The spin of four strongly repelling electrons on a six-site cluster with 13 bonds

The six sites have one orbital each, and the 13 bonds are 1–2–3–4–5–6, 1–3, 1–4, 1–5, 1–6, 2–4, 2–5, 2–6 and 3–5. The Hamiltonian is H = −t Σ hᵢⱼ + U Σ nᵢ↑nᵢ↓, where hᵢⱼ = Σσ (c†ᵢσ cⱼσ + h.c.) hops along a bond. Here t = 1, so energies are in units of t.

This finite Hubbard model holds four electrons, and E(S) is its lowest energy with total spin S. Which spin does the ground state have at large U, and from which U on can that be proved?

Each U that suffices for the proof is rounded up, as are bounds marked ≤. Ratios come from the printed numbers.

The one-electron levels are −4.42788, −0.37566, 1 (three times) and 1.80354. The fully polarized state fills the lowest four, for an energy of −2.8035 at any U. Let T be the hopping, P project on states with no doubly occupied site, and Q = 1 − P. At U = ∞ only PTP is left.

S | multiplets in P | in Q | lowest of T | lowest of PTP
0 | 30 | 75 | −9.6071 | −4.6813
1 | 45 | 60 | −8.2314 | −4.5616
2 | 15 | 0 | −2.8035 | −2.8035

The singlet wins at U = ∞, and since that state feels no repulsion, its energy E* ≈ −4.6813 is an upper bound at every U. For another spin, let γ be the height of PTP above E*, and κ the depth of T below E*, so that Q(H − E*)Q ≥ U − κ. With B = QTP, the Schur complement shows that this spin lies above E* once U > κ + ‖B(PTP − E*)⁻¹B†‖, and more crudely once U > κ + ‖B‖²/γ. For S = 1 the crude value is about 3.5501 + 20.00/0.1197. Keeping all of QHQ gives the exact U at which the spin passes E*. Each value is rounded up and verified (0.04 s in all), and covers every larger U. S = 2 has no states in Q, and stays above E*.

S | κ | γ | ‖B‖² | U that suffices: crude | with the resolvent | with all of QHQ
1 | 3.5501 | 0.1197 | 20.00 | 171 | 168 | 162

So the ground state is a singlet for every U ≥ 162. The crude test asks for 1.06 times that, and the resolvent for 1.04 times. The singlet's own energy is lower at finite U, and an upper bound found at one U holds for all smaller U. Using it in place of E* extends the proof a step at a time.

from U | E(0) ≤ | first other spin to reach it | proved down to U
162 | −4.8160 | 1 | 74.3
74.3 | −4.9683 | 1 | 45.3
45.3 | −5.1393 | 1 | 30.8
30.8 | −5.3326 | 1 | 22.2
22.2 | −5.5486 | 1 | 16.5
16.5 | −5.7909 | 1 | 12.4
12.4 | −6.0670 | 1 | 9.24
9.24 | −6.3920 | 1 | 6.71

Together these prove S = 0 for all U ≥ 6.71, where we stop. Uncertified values of E(S) − E*, for the spins that depend on U, are:

U | S = 0 | S = 1
5 | −2.480 | −2.008
10 | −1.620 | −1.307
20 | −0.947 | −0.720
50 | −0.418 | −0.251
100 | −0.216 | −0.071
200 | −0.109 | 0.023
500 | −0.044 | 0.081

Other electron numbers N < 6 go the same way.

N | E* | other S | κ | γ | ‖B‖² | U with the resolvent | with all of QHQ
2 | −7.0057 (S = 0) | 1 | −2.2022 | 2.2022 | 0.00 | 0 | 0
3 | −6.5043 (S = 1/2) | 3/2 | −2.7008 | 2.7008 | 0.00 | 0 | 0
5 | −2.5576 (S = 1/2) | 3/2 | 4.6738 | 0.1008 | 17.00 | 169 | 163
5 | the same | 5/2 | −0.7541 | 0.7541 | 0.00 | 0 | 0